Casimir bounds for Mn₈ as a triangulated polyhedron with 8 vertices

Sites 1, 2, 5, 6, 7, 8 are Mn⁴⁺ (s = 3/2); sites 3, 4 are Mn³⁺ (s = 2). H = Σ J Sᵢ·Sⱼ over 18 bonds (model values, cm⁻¹):
J = 30 on the path 4–5–…–8, 1–2, 1–7, 1–8, 2–3, 2–4, 2–7, 2–8, 3–5, 3–8, 4–7, 5–7, 5–8, 6–8
J = 20 on 3–4
Bound E₀, the lowest of its 102,400 energies, by splitting H into solvable pieces.

Bounds are rounded outwards (lower ones down, upper ones up). Gaps, the slack and its shares come from the printed numbers.

If H is a sum of pieces, E₀ is at least the sum of their lowest eigenvalues. S(A) sums the spins on the sites A, so S(A)² = Σ s(s+1) + 2Σ Sᵢ·Sⱼ. Two such spins of sizes a and b, coupled to c (written a ⊗ b → c), have S(A)·S(B) = [c(c+1) − a(a+1) − b(b+1)]/2. Images are under the 4 symmetries generated by (3 4)(7 8) and (1 6)(2 5).

Minimizing each bond, E₀ ≥ −11×30×(3/2)×(3/2 + 1) − 6×30×(3/2)×(2 + 1) − 20×2×(2 + 1) = −2167.5. That would need S₇·S(1,2,4,5,6,8) = −5×3.75 − 4.5 = −23.25, below its minimum −15.75.

A star is a site with some of its neighbours. A linear program shares the couplings among stars:
  20 S₂·S(1,3,4,7,8) ≥ −20×(3/2)×(17/2 + 1) = −285; likewise S₅·S(3,4,6,7,8)
  7.5 S₇·S(1,2,4,6,8) ≥ −7.5×(3/2)×(8 + 1) = −101.25; likewise S₇·S(1,4,5,6,8), S₈·S(1,2,3,6,7) and S₈·S(1,3,5,6,7)
  10 S₃·S(2,4,5,8) ≥ −10×2×(13/2 + 1) = −150; likewise S₄·S(2,3,5,7)
  2.5 S₇·S(1,2,4,6) ≥ −2.5×(3/2)×(13/2 + 1) = −28.125; likewise S₇·S(1,4,5,6), S₈·S(1,2,3,6) and S₈·S(1,3,5,6)
  10 S₁·S(2,7,8) ≥ −10×(3/2)×(9/2 + 1) = −82.5; likewise S₆·S(5,7,8)
Pairs in several pieces get their full J: 20 + 10 = 30 on 1–2, 2–3; 10 + 2×7.5 + 2×2.5 = 30 on 1–7, 3–8; 20 + 7.5 + 2.5 = 30 on 2–7; 2×10 = 20 on 3–4; 4×7.5 = 30 on 7–8 (and pairs equivalent by symmetry). So E₀ ≥ −2×285 − 4×101.25 − 2×150 − 4×28.125 − 2×82.5 = −1552.5. No weights do better: ⟨Sᵢ·Sⱼ⟩ = −3.75 on 1–2, 5–6; −2.25 on 1–7, 1–8, 2–7, 2–8, 5–7, 5–8, 6–7, 6–8, 7–8; −3 on 2–3, 2–4, 3–5, 4–5; −4.5 on 3–4, 3–8, 4–7 obeys all such inequalities at this energy. But it makes S(1,2,7,8)² = 15 + 2×(−3.75 − 5×2.25) = −15, below its minimum 0.

Adding triangles and tetrahedra:
  15 S₁·S(2,7,8) ≥ −15×(3/2)×(9/2 + 1) = −123.75; likewise S₆·S(5,7,8)
  7.5 S(1,2,7,8)² ≥ 0; likewise S(5,6,7,8)²
  5 S₂·S(3,4) ≥ −5×(3/2)×(4 + 1) = −37.5; likewise S₅·S(3,4)
  5 S(2,3,4)² ≥ 5×(1/2)×(3/2) = 3.75; likewise S(3,4,5)²
  7.5 S(2,3,8)² ≥ 0; likewise S(2,4,7)², S(3,5,8)² and S(4,5,7)²
Pairs in several pieces get their full J: 2×15 = 30 on 1–2, 1–7, 2–7, 3–8, 7–8; 15 + 10 + 5 = 30 on 2–3; 2×10 = 20 on 3–4 (and pairs equivalent by symmetry). Subtract the squares' s(s+1) terms, 130×3.75 + 50×6 = 787.5. So E₀ ≥ −2×123.75 − 2×37.5 + 2×3.75 − 787.5 = −1102.5. Bicliques such as S(2,5)·S(3,4,7,8) gain nothing.

S(A)², S(B)² and S(A)·S(B) commute, so mixed pieces are solvable too, bonded or not:
  −0.2 S(1,6)·S(2,3,4,5) − 3.4 S(1,6)² + 0.6 S(2,3,4,5)² is least at 3 ⊗ 0 → 3: −0.2×0 − 3.4×12 + 0.6×0 = −40.8
  25 S₂·S(1,3,4,7,8) + 4.9 S(1,3,4,7,8)² is least at 3/2 ⊗ 7/2 → 2: 25×(−6.75) + 4.9×15.75 = −91.575 [2 images]
  3.6 S₇·S(1,2,4,6,8) + 0.7 S(1,2,4,6,8)² is least at 3/2 ⊗ 3 → 3/2: 3.6×(−6) + 0.7×12 = −13.2 [4 images]
  −2.6 S₁·S(3,4,5,6) + 0.6 S(3,4,5,6)² is least at 3/2 ⊗ 3 → 9/2: −2.6×4.5 + 0.6×12 = −4.5 [2 images]
  1.2 S₂·S(1,3,4) + 0.2 S(1,3,4)² is least at 3/2 ⊗ 9/2 → 3: 1.2×(−8.25) + 0.2×24.75 = −4.95 [2 images]
  −4.4 S₃·S(1,6,7) + 1.6 S(1,6,7)² is least at 2 ⊗ 5/2 → 9/2: −4.4×5 + 1.6×8.75 = −8 [2 images]
  −4 S(3,8)·S(4,7) + 1.6 S(3,8)² + 1.6 S(4,7)² is least at 7/2 ⊗ 7/2 → 7: −4×12.25 + 1.6×15.75 + 1.6×15.75 = 1.4
  −7 S₃·S(1,7) + 3.5 S(1,7)² is least at 2 ⊗ 2 → 4: −7×4 + 3.5×6 = −7 [4 images]
  −1.2 S₂·S₅ ≥ −1.2×(3/2)×(3/2) = −2.7
Pairs in several pieces get their full J: 25 + 2×1.4 + 2×1.2 − 0.2 = 30 on 1–2; 9.8 + 2×1.4 + 1.2 + 0.4 − 0.2 − 2.6 − 4.4 − 7 = 0 on 1–3; 2×1.4 − 0.2 − 2.6 = 0 on 1–5; 2×3.2 + 4×1.4 − 2×2.6 − 6.8 = 0 on 1–6; 9.8 + 7 + 2×3.6 + 3.2 + 2×1.4 = 30 on 1–7; 25 + 1.4 + 3×1.2 = 30 on 2–3; 1.2 − 1.2 = 0 on 2–5; 25 + 3.6 + 1.4 = 30 on 2–7; 2×9.8 + 3×1.2 + 2×0.4 − 4 = 20 on 3–4; 2×9.8 + 2×1.4 − 4 − 4.4 − 2×7 = 0 on 3–7; 2×9.8 + 2×3.6 + 3.2 = 30 on 3–8; 2×9.8 + 4×3.6 − 4 = 30 on 7–8 (and pairs equivalent by symmetry). Subtract the squares' s(s+1) terms, 78.6×3.75 + 30×6 = 474.75. So E₀ ≥ −40.8 − 2×91.575 − 4×13.2 − 2×4.5 − 2×4.95 − 2×8 + 1.4 − 4×7 − 2.7 − 474.75 = −815.7.

Any state's mean energy bounds E₀ from above. A collinear state with 2, 5, 7, 8 down frustrates 2–7, 2–8, 3–4, 5–7, 5–8, 7–8 and gives −6×90 − 6×67.5 + 5×67.5 + 80 = −527.5. In a coupled state Sᵢ acts as gᵢS(A) (projection theorem), with g = 1 at first. Joining A to B adds the energy K times the product S(A)·S(B), where K = Σ J gᵢgⱼ over the bonds between them:
  Align S(1,3,6) to 5: g = 3/10 for s = 3/2 and 2/5 for s = 2.
  Align S(2,5,7) to 9/2: g = 1/3, inner bonds 2×30×2.25 = 135.
  S(2,5,7) with S₄, 9/2 ⊗ 2 → 5/2: product (8.75 − 24.75 − 6)/2 = −11, K = 3×30×(1/3) = 30, energy −330; g scales by (24.75 − 11)/8.75 = 11/7 and −4/7.
  S(2,4,5,7) with S₈, 5/2 ⊗ 3/2 → 3: product (12 − 8.75 − 3.75)/2 = −0.25, K = 3×30×(11/21) = 330/7, energy −165/14; g scales by (8.75 − 0.25)/12 = 17/24 and 7/24.
  S(1,3,6) with S(2,4,5,7,8), 5 ⊗ 3 → 2: product (6 − 30 − 12)/2 = −18, K = 4×30×(3/10)×(187/504) + 2×30×(7/24)×(3/10) + 2×30×(187/504)×(2/5) + 20×(−17/42)×(2/5) + 30×(7/24)×(2/5) = 2333/84, energy −6999/14.
So E₀ ≤ 135 − 330 − 165/14 − 6999/14 = −4947/7, with S = 2.

method | certified E₀ | relative gap to −771.46
18 bonds | ≥ −2167.50 | 181%
+ 196 stars | ≥ −1552.50 | 101%
+ 16 triangles and tetrahedra | ≥ −1102.50 | 43%
+ 52 bicliques | ≥ −1102.50 | 43%
19 pieces as above | ≥ −815.70 | 5.7%
best mixed pieces found (<0.1 s) | ≥ −814.35 | 5.6%
SDP, ⟨O†O⟩ ≥ 0 for O linear in the spins (12 moments, <0.1 s) | ≥ −973.05 | 26%
SDP, O quadratic (142 moments, 0.1 s) | ≥ −788.05 | 2.2%
collinear | ≤ −527.50 | 32%
coupled | ≤ −706.71 | 8.4%
matrix-product state (60 multiplets kept, S = 2, 1 s) | ≤ −771.46 | 0

Uncertified ⟨Sᵢ·Sⱼ⟩, averaged over images, in the matrix-product state (coupled state in brackets): −2.58 (−2.00) on 1–2, −1.11 (−1.79) on 1–7, −2.77 (−3.17) on 2–3, 0.66 (1.06) on 2–7, 0.71 (2.91) on 3–4, −3.12 (−2.88) on 3–8, −1.88 (−0.13) on 7–8. The last split's slack, −771.46 + 815.7 = 44.24, divides among its pieces by how far their means in that state (from unrounded correlations) exceed their minima:
piece | mean | minimum | share with images
−7 S₃·S(1,7) + 3.5 S(1,7)² | −3.9 | −7 | 28%
3.6 S₇·S(1,2,4,6,8) + 0.7 S(1,2,4,6,8)² | −10.75 | −13.2 | 22%
25 S₂·S(1,3,4,7,8) + 4.9 S(1,3,4,7,8)² | −88.1 | −91.575 | 16%
−4 S(3,8)·S(4,7) + 1.6 S(3,8)² + 1.6 S(4,7)² | 7.6 | 1.4 | 14%
−4.4 S₃·S(1,6,7) + 1.6 S(1,6,7)² | −6.1 | −8 | 9%
−0.2 S(1,6)·S(2,3,4,5) − 3.4 S(1,6)² + 0.6 S(2,3,4,5)² | −37.8 | −40.8 | 7%
−2.6 S₁·S(3,4,5,6) + 0.6 S(3,4,5,6)² | −3.91 | −4.5 | 3%
1.2 S₂·S(1,3,4) + 0.2 S(1,3,4)² | −4.59 | −4.95 | 2%
−1.2 S₂·S₅ | −2.47 | −2.7 | 1%
Rounding makes the shares total 102%.